Anticommutation bounds for the Kitaev model on a triangle with a dangling site on each vertex

With Pauli matrices X, Y, Z on 6 sites, H is the sum of
XᵢXⱼ on i–j = 1–4, 2–3
YᵢYⱼ on i–j = 1–3, 2–5
3ZᵢZⱼ on i–j = 1–2, 3–6
Bound its lowest eigenvalue E₀.

Bounds are rounded outwards (lower ones down, upper ones up). Percentages come from the printed bounds.

The 6 terms alone give E₀ ≥ −4×1 − 2×3 = −10. If strings P anticommute in pairs, (Σ cP)² = Σ c². Split H into such groups, and add up their minima:
  X₁X₄ + Y₁Y₃ + 3Z₁Z₂ ≥ −√11
  X₂X₃ + 3Z₃Z₆ ≥ −√10
  Y₂Y₅ ≥ −1
So E₀ ≥ −√11 − √10 − 1 ≥ −7.479.

Halving some terms between two groups does better:
  X₁X₄ + 0.5Y₁Y₃ + 1.5Z₁Z₂ ≥ −√3.5
  0.5X₂X₃ + 0.5Y₁Y₃ + 3Z₃Z₆ ≥ −√9.5
  0.5X₂X₃ + Y₂Y₅ + 1.5Z₁Z₂ ≥ −√3.5
So E₀ ≥ −2×√3.5 − √9.5 ≥ −6.824.

From above, take a stabilizer state with Z₁Z₂ = Z₃Z₆ = −1. The other 4 terms average 0, as each anticommutes with one of these (X₁X₄ with Z₁Z₂, X₂X₃ with Z₁Z₂, Y₁Y₃ with Z₁Z₂, Y₂Y₅ with Z₁Z₂). So E₀ ≤ −2×3 = −6.

Diagonalization certifies −6.77398 ≤ E₀ ≤ −6.77397. Relative to that upper bound, the groups are 0.74% off and the stabilizer state 11%. A moment bound minimizes ⟨H⟩ requiring only ⟨O†O⟩ ≥ 0, for O in the span of 1 and:
  the 18 single Paulis (6 moments after symmetry): no gain over −10
  the 6 terms, knowing only which anticommute (Lovász): E₀ ≥ −6.811, 0.55% off
  the terms, with their true products (12 moments): E₀ ≥ −6.811, 0.55% off
  + all strings on a site or bond (21 moments): E₀ ≥ −6.811, 0.55% off
  + products of touching terms (27 moments): E₀ ≥ −6.77398, <0.001% off
  + products of any two terms (31 moments): E₀ ≥ −6.77398, <0.001% off

Uncertified means of each type of term:
term | Lovász | last relaxation | a ground state
XX | −0.372 | −0.361 | −0.361
YY | −0.372 | −0.361 | −0.361
ZZ | −0.887 | −0.889 | −0.889